Weighted cluster bounds for the symmetric periodic Anderson model on the dimerized chain at n = 2

Spin-½ electrons move on an infinite one-dimensional lattice with sites A and B in each cell. Each site i also has a second orbital, labelled i′. Each cell's bonds, with the far end's cell offset in brackets, are of two types:
  α (strong): A–B, with t = 1
  β (weak): B–A(1), with t = 0.3
Each site has two bonds.

  H = −Σ_bonds t T_ij + Σ_sites [(U₂/2) q_i′² − v T_ii′],

with T_ij = Σ_σ (c†_iσ c_jσ + h.c.) and q_i = n_i − 1. Here U₂ = 2 and v = 1. There are n = 2 electrons per site, or 4 per cell, and e is the ground-state energy per site. How well do clusters of 2 to 4 sites, and stars, bound e from below?

Bounds are rounded outwards (lower ones down, upper ones up), and levels are rounded down unless marked “about”. Unless stated otherwise, gaps and percentages come from the printed numbers.

Single bonds. Sharing each site's terms equally among its bonds writes H as a sum of two-site operators h.
  α, 1 per cell: h = −T_12 − 0.5(T_11′ + T_22′) + 0.5(q_1′² + q_2′²). With N = 0 to 8 electrons the lowest levels are 1, 0.25 − 0.25√5 ≥ −0.3091, −1.5950, −2.1749, −2.4800, −2.1749, −1.5950, 0.25 − 0.25√5 ≥ −0.3091 and 1.
  β, 1 per cell: h = −0.3 T_12 − 0.5(T_11′ + T_22′) + 0.5(q_1′² + q_2′²). The levels are 1, 0.6 − 0.1√26 ≥ 0.0900, −0.7515, −1.3057, −1.6553, −1.3057, −0.7515, 0.6 − 0.1√26 ≥ 0.0900 and 1.
The minima add, so e ≥ [−2.48 − 1.6553]/2 ≥ −2.0677.

Stars. Give each site its own terms and half of each of its bonds. Its neighbours then enter through a single orbital 2, with hopping ½√(Σt²).
  Σt² = 1² + 0.3², so h = −√0.2725 T_12 − T_11′ + q_1′², with lowest levels 1, −0.6658, −1.8085, −1.8559, −1.8085, −0.6658 and 1 for N = 0 to 6.
So e ≥ 2 × (−1.8559)/2 = −1.8559.

Upper bounds come from trial states. Uncorrelated sites, filled at random so as to minimize just the on-site terms, have energy about −1.56155. A Hartree–Fock state with no appreciable local spins and about equal densities on all sites gives e ≤ −1.75413. Matrix-product states of bond dimension 16 and 40 give e ≤ −1.83549 and −1.83583. A gap is the distance from a lower bound to −1.83583, relative to the energy −1.56155 + 1.83583 = 0.27428 gained over the uncorrelated sites.

Anderson's clusters. Averaging a ground state over the lattice's symmetries keeps its energy and gives equivalent terms equal means. All sites are equivalent. So if a cluster operator h has the same total coefficient, for each type of term, as one cell of H, then 2e = ⟨h⟩, which is at least the lowest level λ of h over all sectors of particle number and Sᶻ. Particle–hole symmetry makes a chemical potential unnecessary. A cluster's means refer to the lowest state of h, or to a mixture if there are several. The table gives the lower bound on e when each total is shared equally, and when the shares are optimized. Sites are named by position, so B1 is site B of cell 1.
row | sites | bonds | largest sector | equal weights | optimized | gap | seconds
(a) | A0 B0 A1 | 1α 1β | 400 | −1.95605 | −1.84129 | 2.0% | 0.5
(b) | A0 B0 A1 B1 | 2α 1β | 4900 | −1.85405 | −1.83929 | 1.3% | 7
Optimized, (a) with 3 sites beats every equal-weight row.

Number the sites as listed, from 1. Row (a) has bonds α 12, β 23. In its certificate, h is the sum over rows of the coefficient times the average of the operators.
operators | equal share | mean at equal shares (uncertified) | optimized coefficient, rounded
T_ii′, total −2:
  T_11′ | 1/3 | 1.40 | −0.12
  T_22′ | 1/3 | 1.36 | −1.88
  T_33′ | 1/3 | 1.90 | 0
q_i′², total 2:
  q_1′² | 1/3 | 0.29 | 0.06
  q_2′² | 1/3 | 0.28 | 1.94
  q_3′² | 1/3 | 0.38 | 0
The terms that leave no choice add −T_12 − 0.3 T_23.
With 0, 1, 2, … electrons the lowest levels are about 2.00, −1.18, −3.37, −3.56, −3.682, −3.683, −3.683, −3.683, −3.682, −3.56, −3.37, −1.18, 2.00. The proved minimum gives e ≥ −3.68287/2 ≥ −1.84144. A separate certificate, not shown, has less rounded coefficients, and its own minimum over all particle numbers gives −1.84129. Equal weights let ⟨T_33′⟩ exceed ⟨T_22′⟩ by 0.54, and the optimum brings both to about 1.63.

Reweighting (a) gains 0.11476, or 95% of its gap at equal weights. By the unrounded bounds of separate runs, reweighting only T_ii′ gives 54% of that gain and only q_i′² gives 6%.

The gap 0.00546 of (a) splits among the terms of H by the difference of their uncertified means:
term | coefficient per site | mean in the bound | in the best trial state | part of the gap
T_ii′ | −1 | 1.63175 | 1.65052 | −0.01877
T_ij on α bonds | −0.5 | 0.99329 | 0.97571 | 0.00879
T_ij on β bonds | −0.15 | 0.31966 | 0.24533 | 0.01115
q_i′² | 1 | 0.33506 | 0.33934 | 0.00428
These approximate parts add up to 0.00545.

Result: −1.83929 ≤ e ≤ −1.83583, a gap of 1.3%. The lower bound comes from row (b), by a separate certificate that is not shown. The best mean-field energy found, −1.75413, is too high by 0.08170 to 0.08516.